Sturmian bounds for H₁₅¹⁴⁺ as a capped heptagonal antiprism

Nuclei 1–7 (charge 1) are at height z = 0.32, 0.92 from the z axis, at azimuths 0°, 360/7°, …, 2160/7°; nuclei 8–14 (charge 1) are at height z = −0.32, 0.92 from the z axis, at azimuths 180/7°, 540/7°, …, 2340/7°; nucleus 15 (charge 1) is at (0,0,1.28). They are held fixed. An electron in ℝ³, at distances r₁, …, r₁₅ from them, has H = −½Δ − 1/r₁ − … − 1/r₁₅ in atomic units. We enclose its ground energy E.

Bounds are rounded outwards (lower ones down, upper ones up), and the ratios Mv/v up for E's lower bound and down for its upper one. Gaps and percentages of −E come from the printed bounds.

The point group C₇v makes the sites within {1–7} and {8–14} equivalent. The table gives the distances Rᵢⱼ, the potential of the other charges Zⱼ, and ⟨H⟩ (rounded up) in each nucleus's own 1s orbital. Distances, overlaps and matrices are shown rounded, but used unrounded.
site | to 1–7 | to 8–14 | to 15 | Σ Zⱼ/Rᵢⱼ | 1s energy
1 | 0.798 (×2), 1.44 (×2), 1.79 (×2) | 0.760 (×2), 1.31 (×2), 1.78 (×2), 1.95 | 1.33 | 11.6 | −9.35
8 | 0.760 (×2), 1.31 (×2), 1.78 (×2), 1.95 | 0.798 (×2), 1.44 (×2), 1.79 (×2) | 1.85 | 11.3 | −9.22
15 | 1.33 (×7) | 1.85 (×7) | – | 9.06 | −8.42
Site 1 gives E ≤ −9.35, and merging all 15 units of charge gives E ≥ −112.5.

In the inner product of −½Δ + k²/2, k/rᵢ = Σₙ Pᵢₙ/n, where Pᵢₙ projects on the n² Sturmians of shell n about site i (hydrogen orbitals, all with exponent k). So H ≥ −k²/2 exactly when K = Σ ZᵢPᵢₙ/n is at most k (Birman–Schwinger). Past shell N, replacing 1/n by 1/(N+1) raises K and gives a lower bound on E, while replacing it by 0 gives an upper bound. As Σₙ Pᵢₙ = 1, either leaves a finite matrix.

For N = 1, K ≤ 7.5 + ½Σ ZᵢPᵢ₁, and that sum's nonzero eigenvalues are those of Mᵢⱼ = S(Rᵢⱼ)Zⱼ, with the overlap S(R) = (1+kR)e^(−kR). For a positive v, the top one lies between the least and greatest (Mv)ᵢ/vᵢ (Collatz–Wielandt). At k = 8.1, S(0.760) = 0.015, S(0.798) = 0.012 and the rest are under 0.0005. Here are M, with its columns summed over equivalent sites, and a v:
M | 1–7 | 8–14 | 15 | v | Mv/v
1 | 1.023 | 0.031 | <0.001 | 1 | 1.055
8 | 0.031 | 1.023 | <0.001 | 1 | 1.055
15 | 0.002 | <0.001 | 1 | 1 | 1.002
So K ≤ 7.5 + 1.055/2 ≤ 8.1, and E ≥ −32.805.
For the upper bound, K ≥ Σ ZᵢPᵢ₁. At k = 2.9, S(0.760) = 0.354, S(0.798) = 0.327, S(1.31) = 0.107, S(1.33) = 0.103, S(1.44) = 0.080, S(1.78) = 0.036, S(1.79) = 0.034, S(1.85) = 0.030 and S(1.95) = 0.023. Here are M, with its columns summed over equivalent sites, and a v:
M | 1–7 | 8–14 | 15 | v | Mv/v
1 | 1.883 | 1.015 | 0.103 | 3 | 2.931
8 | 1.015 | 1.883 | 0.030 | 3 | 2.907
15 | 0.719 | 0.211 | 1 | 1 | 3.788
So K reaches 2.907 ≥ 2.9, and E ≤ −4.205.

More shells, with k tuned, give these bounds in interval arithmetic. Only functions invariant under C₇v are needed, as the ground state is positive.
N | functions | tail 15/(N+1) | lower | upper | gap/(−E) | time
1 | 3 | 15/2 | −32.3 | −4.2 | 213% | 20 ms
2 | 11 | 5 | −17.7 | −7.2 | 80% | 20 ms
3 | 26 | 15/4 | −14.2 | −9.9 | 33% | 10 ms
4 | 50 | 3 | −13.4 | −11.8 | 12% | 20 ms
6 | 133 | 15/7 | −13.194 | −13.094 | 0.76% | 30 ms
8 | 277 | 5/3 | −13.181 | −13.158 | 0.17% | 60 ms
12 | 821 | 15/13 | −13.1753 | −13.1693 | 0.046% | 0.5 s
16 | 1816 | 15/17 | −13.1740 | −13.1711 | 0.022% | 3.0 s
From N = 8 to 16 the gap falls like N^−3.0. The upper bound passes site 1's −9.35 by N = 3. An uncertified Ritz calculation in 486 Gaussians gives −13.1712.

A cut only misprices the weight beyond it. Here, uncertified, are the N = 16 trial state's weights ⟨Pᵢₙ⟩ in percent, the Gaussians' ⟨1/rᵢ⟩ = −∂E/∂Zᵢ, and the same derivative of the N = 2 lower bound.
site | n=1 | 2 | 3 | 4 | 5 | 6 | n>6 | ⟨1/rᵢ⟩ | at N=2
1 | 6.3 | 18.9 | 28.1 | 24.7 | 14.7 | 5.5 | 1.8 | 1.03 | 1.98
8 | 5.4 | 17.5 | 27.8 | 25.7 | 15.9 | 5.9 | 1.8 | 0.995 | 1.98
15 | 0.8 | 5.2 | 19.0 | 35.1 | 29.3 | 8.6 | 2.0 | 0.756 | 1.65
So ⟨−½Δ⟩ ≈ −13.17 + 7×1.03 + 7×0.995 + 0.756 ≈ 1.8. Cutting only some sites from 12 shells to 2 drops the lower bound from −13.18 to −14.63 for {8–14} (11% of −E), −14.54 for {1–7} (10%) and −13.45 for {15} (2.0%).

Multiplying every length by t, at N = 12, with the nuclear repulsion U ≥ 84.68/t:
t | E | gap/(−E) | E + U at least
0.25 | [−39.1861, −39.1823] | 0.0097% | 299
0.5 | [−23.4565, −23.4521] | 0.019% | 145
0.75 | [−16.8421, −16.8370] | 0.030% | 96.0
1 | [−13.1753, −13.1693] | 0.046% | 71.5
1.25 | [−10.8376, −10.8307] | 0.064% | 56.9
1.5 | [−9.2145, −9.2065] | 0.087% | 47.2
2 | [−7.106, −7.094] | 0.17% | 35.2
E rises with t (Lieb–Simon), so each row's lower bound holds out to the next, starting from −112.5 at t = 0. That keeps E + U above hydrogen's −0.5 for all t ≤ 2.